NH₂⁸⁺ as an isosceles triangle with an apex of 120°: a lower bound from the local energy of a combination of Slater functions

An electron moves around these fixed nuclei, with positions (x, y, z) in bohr:
  1: charge 7 at (0, 0, 0)
  2: charge 1 at (0.08, 0.139, 0)
  3: charge 1 at (0.08, −0.139, 0)
E is the ground-state energy. In atomic units, without the constant repulsion between the nuclei, H = −∇²/2 + V, where V is the sum over the nuclei of −(charge)/(distance from the nucleus). Write Δ for ∇².
A variational calculation with many Gaussians gives E ≈ −34.545 (computed). The task is to prove a lower bound without a basis set.

Terms that are alike share a coefficient, and are written as sums:
  Σ is over all the nuclei
  Σ_A is over nucleus 1
  Σ_B is over nuclei 2 and 3
  Σ_K is over the pairs (1, 2) and (1, 3), 0.16 apart
  Σ_L is over the pair (2, 3), 0.28 apart
  Σ_T is over the triple (1, 2, 3)
Inside a sum, a, b and d are the electron's distances from the first, second and third nucleus. So |∇a| = 1 and Δa = 2/a, and c = ∇a·∇b is the cosine of the angle between the directions to the two nuclei. Also r² = x² + y² + z².

For a positive function P, which may have cusps but no kink across a surface, the local energy of φ = P is
  W = Hφ/φ = V − ΔP/(2P).
For any state ψ, integration by parts gives ⟨ψ|H − W|ψ⟩ = ∫|∇ψ − ψ∇φ/φ|²/2 ≥ 0, so E ≥ inf W (Barta's inequality). If P is a linear combination of fixed functions, W ≥ a given bound is one linear constraint on the coefficients for each point, so the best bound comes from linear programs, and needs no integrals. Only a few constraints are active. Adding a multiple of f to P changes W at the rate ((V − W)f − Δf/2)/P. The sum of these rates, weighted by the active constraints' Lagrange multipliers, is the rate at which the best bound starts to change, so it gives the coefficient's sign. The exception is an f that outgrows P far away, as a negative coefficient would then make P negative. Limits are for ε → 0⁺. Where W diverges, the constraint is that its leading coefficient is not negative, and the rates are those of that coefficient. The rates use the printed coefficients. Multipliers and optimized values are only computed. The multipliers add up to 1, apart from those where W diverges, and negligible ones are left out. “Proved” means that P > 0 and W ≥ the bound were verified for all configurations by interval arithmetic on boxes, with 1/r as a coordinate far away, and with each pole bounded through its coefficient. Proved bounds are rounded down, and the gaps and their percentages come from the bounds and E as printed.

Far away, W tends to −k²/2 if P falls off as exp(−kr), so the bound can only approach E if k ≤ √(−2E) ≈ 8.31. Start with equal orbitals on all the nuclei, P = Σ(exp(−7.8a)). At a nucleus, W has a pole with coefficient 7.8/P minus the charge. For one nucleus of each kind:
  nucleus 1: P ≈ 1.572, coefficient −2.038
  nucleus 2: P ≈ 1.401, coefficient 4.567
A negative pole leaves W unbounded below, so this gives no bound.

Each new term comes from a scan of simple ones, with exponents and constants sized from the variational calculation. Every candidate in turn is added, with all the coefficients roughly optimized, and is set aside if that fails or makes them very large. One of the rest is picked by how close its bound comes to the computed E, with a penalty for a long formula. The other candidates shown are sampled afterwards, favouring those that gain, but leaving out any that beat it or nearly tie. Pairs of the candidates shown are tried too, though some may be skipped. A pair is kept only if it looks clearly better than those tried that include the term picked and have no tiny coefficient. The search also tries dropping a term that it added earlier. These tries are reported only when they are adopted.

Round 1. About 80 candidates are tried for a term βf, including these:
  f = x exp(−7.8√(0.03 + r²))/(0.03 + r²), Δf = (−39x/((0.03 + r²)√(0.03 + r²)) − 10x/(0.03 + r²)² + 60.84r²x/(0.03 + r²)² + 39r²x/((0.03 + r²)²√(0.03 + r²)) + 8r²x/(0.03 + r²)³) exp(−7.8√(0.03 + r²)).
  f = Σ_L(exp(−3.9a − 3.9b)/(a + b)), Δf = Σ_L((−7.8/(a(a + b)) − 7.8/(b(a + b)) + 30.42(1 + c)/(a + b) − 2/(a(a + b)²) − 2/(b(a + b)²) + 15.6(1 + c)/(a + b)² + 4(1 + c)/(a + b)³) exp(−3.9a − 3.9b)).
  f = Σ_K(ab exp(−3.9a − 3.9b)), Δf = Σ_K((2a/b + 2b/a − 7.8a(2 + c) − 7.8b(2 + c) + 2c + 30.42ab(1 + c)) exp(−3.9a − 3.9b)). It outgrows P far away, so β ≥ 0.
  f = Σ_L(b exp(−7.8a) + a exp(−7.8b)), Δf = Σ_L((2/b − 15.6b/a + 60.84b − 15.6c) exp(−7.8a) + (2/a − 15.6a/b + 60.84a − 15.6c) exp(−7.8b)). It outgrows P far away, so β ≥ 0.
  f = Σ_A(exp(−15a)), Δf = Σ_A((225 − 30/a) exp(−15a)).
  f = Σ_K(exp(−7.8a)/(0.5 + b)), Δf = Σ_K((−15.6/(a(0.5 + b)) + 60.84/(0.5 + b) − 2/(b(0.5 + b)²) + 15.6c/(0.5 + b)² + 2/(0.5 + b)³) exp(−7.8a)).
  f = Σ_T(exp(−2.6a − 2.6b − 2.6d)).
With all the coefficients optimized again:
  f | best β | bound
  x exp(−7.8√(0.03 + r²))/(0.03 + r²) | no bound
  Σ_L(exp(−3.9a − 3.9b)/(a + b)) | −0.51 | −132
  Σ_K(ab exp(−3.9a − 3.9b)) | no bound
  Σ_L(b exp(−7.8a) + a exp(−7.8b)) | no bound
  Σ_A(exp(−15a)) | 1.7 | −50
  Σ_K(exp(−7.8a)/(0.5 + b)) | 3.9 | −39
  Σ_T(exp(−2.6a − 2.6b − 2.6d)) | −1.7 | −93
Keep Σ_K(exp(−7.8a)/(0.5 + b)), so that P = Σ(exp(−7.8a)) + β Σ_K(exp(−7.8a)/(0.5 + b)).
With β = 4, E ≥ −39.1 is proved, which leaves a gap of 4.6 to the computed E.
At the optimum, the active constraint is:
  (1) (−0.2, 0, 0), 0.20 from nucleus 1: multiplier 1

Round 2. About 80 candidates are tried for a term γf, including these:
  f = Σ_L((a² − b²) exp(−15a) + (b² − a²) exp(−15b)), Δf = Σ_L((−90a + 30b²/a + 225a² − 225b² + 60bc) exp(−15a) + (30a²/b − 90b − 225a² + 60ac + 225b²) exp(−15b)).
  f = Σ_L(b² exp(−7.8a) + a² exp(−7.8b)), Δf = Σ_L((6 − 15.6b²/a + 60.84b² − 31.2bc) exp(−7.8a) + (6 − 15.6a²/b + 60.84a² − 31.2ac) exp(−7.8b)). It outgrows P far away, so γ ≥ 0.
  f = Σ_K(exp(−7.8b)/(0.2 + a)), Δf = Σ_K((−15.6/(b(0.2 + a)) + 60.84/(0.2 + a) − 2/(a(0.2 + a)²) + 15.6c/(0.2 + a)² + 2/(0.2 + a)³) exp(−7.8b)).
  f = Σ_K(exp(−7.8a)/(0.2 + b)), Δf = Σ_K((−15.6/(a(0.2 + b)) + 60.84/(0.2 + b) − 2/(b(0.2 + b)²) + 15.6c/(0.2 + b)² + 2/(0.2 + b)³) exp(−7.8a)).
  f = z² exp(−15√(0.03 + r²)), Δf = (2 + 225r²z²/(0.03 + r²) + 15r²z²/((0.03 + r²)√(0.03 + r²)) − 105z²/√(0.03 + r²)) exp(−15√(0.03 + r²)).
  f = Σ_K(exp(−7.5a − 7.5b)), Δf = Σ_K((−15/a − 15/b + 112.5(1 + c)) exp(−7.5a − 7.5b)).
With all the coefficients optimized again:
  f | rate at (1) | best γ | bound
  Σ_L((a² − b²) exp(−15a) + (b² − a²) exp(−15b)) | 0.028 | 5.4 | −38.8
  Σ_L(b² exp(−7.8a) + a² exp(−7.8b)) | −0.058 | no gain (meaning under about 1% of what is left to gain)
  Σ_K(exp(−7.8b)/(0.2 + a)) | −3.4 | −0.28 | −36.8
  Σ_K(exp(−7.8a)/(0.2 + b)) | −1.7 | −0.94 | −36.9
  z² exp(−15√(0.03 + r²)) | −0.0077 | no gain
  Σ_K(exp(−7.5a − 7.5b)) | −0.83 | −1.7 | −37.1
Keep Σ_K(exp(−7.8b)/(0.2 + a)), so that P = Σ(exp(−7.8a)) + β Σ_K(exp(−7.8a)/(0.5 + b)) + γ Σ_K(exp(−7.8b)/(0.2 + a)).
With γ = −0.28 and β = 1.5, E ≥ −36.9 is proved, which leaves a gap of 2.4.
At the optimum, the active constraints are:
  (1) (−0.22, 0, 0), 0.22 from nucleus 1: multiplier 0.87
  (2) (0.05, 0.08, 0), 0.066 from nucleus 2: multiplier 0.13

Round 3. So far k = 7.8. Try other values in P = Σ(exp(−ka)) + β Σ_K(exp(−ka)/(0.5 + b)) + γ Σ_K(exp(−kb)/(0.2 + a)), optimizing the coefficients for each:
  k = 5.9: no bound
  k = 6.6: no bound
  k = 7.2: −35.63
  k = 7.8: −36.79
  k = 8.3: −38.63
Keep k = 7.2, so that P = Σ(exp(−7.2a)) + β Σ_K(exp(−7.2a)/(0.5 + b)) + γ Σ_K(exp(−7.2b)/(0.2 + a)).
With γ = −0.373 and β = 3.2, E ≥ −35.66 is proved, which leaves a gap of 1.1.
At the optimum, the active constraints are:
  (1) (−0.12, 0, 0), 0.12 from nucleus 1: multiplier 0.88
  (2) (0.1, 0.1, 0), 0.044 from nucleus 2: multiplier 0.12
  (3) (ε, 0, 0), on nucleus 1: the coefficient of 1/ε in W, multiplier 0.85

Round 4. About 80 candidates are tried for a term δf, including these:
  f = x² exp(−7.2√(0.03 + r²))/(0.03 + r²), Δf = (2/(0.03 + r²) − 50.4x²/((0.03 + r²)√(0.03 + r²)) − 14x²/(0.03 + r²)² + 51.84r²x²/(0.03 + r²)² + 36r²x²/((0.03 + r²)²√(0.03 + r²)) + 8r²x²/(0.03 + r²)³) exp(−7.2√(0.03 + r²)).
  f = z² exp(−15√(0.03 + r²)).
  f = Σ_B(a exp(−7.2a)), Δf = Σ_B((2/a − 28.8 + 51.84a) exp(−7.2a)). It outgrows P far away, so δ ≥ 0.
One more from the sample is left out, because its weighted sum of rates is unreliable.
With all the coefficients optimized again:
  f | rates at (1), (2), (3) | weighted sum | best δ | bound
  x² exp(−7.2√(0.03 + r²))/(0.03 + r²) | 2.0, 0.37, 0 | 1.8 | 0.087 | −35.49
  z² exp(−15√(0.03 + r²)) | −0.011, −0.0088, 0 | −0.011 | −6.8 | −35.56
  Σ_B(a exp(−7.2a)) | −0.31, −2.3, −0.070 | −0.61 | no gain
Keep x² exp(−7.2√(0.03 + r²))/(0.03 + r²), so that P = Σ(exp(−7.2a)) + β Σ_K(exp(−7.2a)/(0.5 + b)) + γ Σ_K(exp(−7.2b)/(0.2 + a)) + δx² exp(−7.2√(0.03 + r²))/(0.03 + r²).
With δ = 0.09, γ = −0.37 and β = 3.14, E ≥ −35.51 is proved, which leaves a gap of 0.97.
At the optimum, the active constraints are:
  (1) (−0.04, 0, 0.15), 0.16 from nucleus 1: multiplier 0.6
  (2) (−0.11, 0, 0), 0.11 from nucleus 1: multiplier 0.24
  (3) (0.12, 0.1, 0), 0.056 from nucleus 2: multiplier 0.16
  (4) (ε, 0, 0), on nucleus 1: the coefficient of 1/ε in W, multiplier 0.96

Round 5. About 70 candidates are tried for a term ηf, including these:
  f = Σ_K(exp(−7.2a − 3.6b)), Δf = Σ_K((−14.4/a − 7.2/b + 12.96(5 + 4c)) exp(−7.2a − 3.6b)).
  f = Σ_K(exp(−10a − 10b)), Δf = Σ_K((−20/a − 20/b + 200 + 200c) exp(−10a − 10b)).
  f = Σ_K(exp(−5.76a − 1.44b)), Δf = Σ_K((−11.52/a − 2.88/b + 2.0736(17 + 8c)) exp(−5.76a − 1.44b)).
  f = Σ_K(exp(−7.5a − 7.5b)).
With all the coefficients optimized again:
  f | rates at (1), (2), (3), (4) | weighted sum | best η | bound
  Σ_K(exp(−7.2a − 3.6b)) | −0.73, −0.84, 2.5, 0.022 | −0.22 | −0.49 | −35.45
  Σ_K(exp(−10a − 10b)) | −1.1, −1.2, 2.9, 0.12 | −0.37 | no gain
  Σ_K(exp(−5.76a − 1.44b)) | 0.26, −0.44, 0.34, −0.20 | −0.087 | no gain
  Σ_K(exp(−7.5a − 7.5b)) | −1.2, −1.3, 4.4, 0.030 | −0.30 | −4.9 | −35.36
Keep Σ_K(exp(−7.5a − 7.5b)), so that P = Σ(exp(−7.2a)) + β Σ_K(exp(−7.2a)/(0.5 + b)) + γ Σ_K(exp(−7.2b)/(0.2 + a)) + δx² exp(−7.2√(0.03 + r²))/(0.03 + r²) + η Σ_K(exp(−7.5a − 7.5b)).
With η = −5, δ = 0.4, γ = 0.08 and β = 12, E ≥ −35.38 is proved, which leaves a gap of 0.84.
At the optimum, the active constraints are:
  (1) (−0.08, 0, 0), 0.080 from nucleus 1: multiplier 0.56
  (2) (−0.05, 0, 0.2), 0.21 from nucleus 1: multiplier 0.4
  (3) (0.073, 0.122, 0), 0.018 from nucleus 2: multiplier 0.04

Round 6. The term Σ_K(exp(−7.2b)/(0.2 + a)) now adds little, as the others alone can reach −35.36.
Drop it, so that P = Σ(exp(−7.2a)) + β Σ_K(exp(−7.2a)/(0.5 + b)) + δx² exp(−7.2√(0.03 + r²))/(0.03 + r²) + η Σ_K(exp(−7.5a − 7.5b)).
With η = −4, δ = 0.5 and β = 9.82, E ≥ −35.39 is proved, which leaves a gap of 0.85.
At the optimum, the active constraints are:
  (1) (−0.08, 0, 0), 0.080 from nucleus 1: multiplier 0.55
  (2) (−0.05, 0, 0.2), 0.21 from nucleus 1: multiplier 0.41
  (3) (0.073, 0.121, 0), 0.019 from nucleus 2: multiplier 0.04

Round 7. About 80 candidates are tried for a term γf, including these:
  f = x exp(−7.2√(0.03 + r²))/(0.03 + r²), Δf = (−36x/((0.03 + r²)√(0.03 + r²)) − 10x/(0.03 + r²)² + 51.84r²x/(0.03 + r²)² + 36r²x/((0.03 + r²)²√(0.03 + r²)) + 8r²x/(0.03 + r²)³) exp(−7.2√(0.03 + r²)).
  f = Σ_B(exp(−20a)), Δf = Σ_B((400 − 40/a) exp(−20a)).
  f = Σ_K(b² exp(−7.2a)), Δf = Σ_K((6 − 14.4b²/a + 51.84b² − 28.8bc) exp(−7.2a)). It outgrows P far away, so γ ≥ 0.
  f = Σ_B(a exp(−15a)), Δf = Σ_B((2/a − 60 + 225a) exp(−15a)).
  f = x² exp(−7.2√(0.1 + r²))/(0.1 + r²), Δf = (2/(0.1 + r²) − 50.4x²/((0.1 + r²)√(0.1 + r²)) − 14x²/(0.1 + r²)² + 51.84r²x²/(0.1 + r²)² + 36r²x²/((0.1 + r²)²√(0.1 + r²)) + 8r²x²/(0.1 + r²)³) exp(−7.2√(0.1 + r²)).
  f = Σ_L(exp(−3.6a − 3.6b)/(a + b)), Δf = Σ_L((−7.2/(a(a + b)) − 7.2/(b(a + b)) + 25.92(1 + c)/(a + b) − 2/(a(a + b)²) − 2/(b(a + b)²) + 14.4(1 + c)/(a + b)² + 4(1 + c)/(a + b)³) exp(−3.6a − 3.6b)).
With all the coefficients optimized again:
  f | rates at (1), (2), (3) | weighted sum | best γ | bound
  x exp(−7.2√(0.03 + r²))/(0.03 + r²) | −4.6, −0.71, 0.92 | −2.8 | −0.072 | −35.18
  Σ_B(exp(−20a)) | −0.31, −0.18, 45 | 1.6 | 0.52 | −35.13
  Σ_K(b² exp(−7.2a)) | −0.042, 0.037, −0.19 | −0.016 | no gain
  Σ_B(a exp(−15a)) | −0.062, −0.033, −1.7 | −0.12 | −2.5 | −35.19
  x² exp(−7.2√(0.1 + r²))/(0.1 + r²) | −0.030, −0.062, −0.046 | −0.044 | −2.4 | −35.28
  Σ_L(exp(−3.6a − 3.6b)/(a + b)) | −1.7, −0.63, 37 | 0.29 | 0.17 | −35.33
Keep Σ_B(exp(−20a)), so that P = Σ(exp(−7.2a)) + β Σ_K(exp(−7.2a)/(0.5 + b)) + δx² exp(−7.2√(0.03 + r²))/(0.03 + r²) + η Σ_K(exp(−7.5a − 7.5b)) + γ Σ_B(exp(−20a)).
With γ = 0.5, η = −5.3, δ = 0.2 and β = 11.32, E ≥ −35.14 is proved, which leaves a gap of 0.60.

In all, P = Σ(exp(−7.2a)) + 11.32 Σ_K(exp(−7.2a)/(0.5 + b)) + 0.2x² exp(−7.2√(0.03 + r²))/(0.03 + r²) − 5.3 Σ_K(exp(−7.5a − 7.5b)) + 0.5 Σ_B(exp(−20a))
gives E ≥ −35.14. The gap is 1.7% of the binding energy, −E.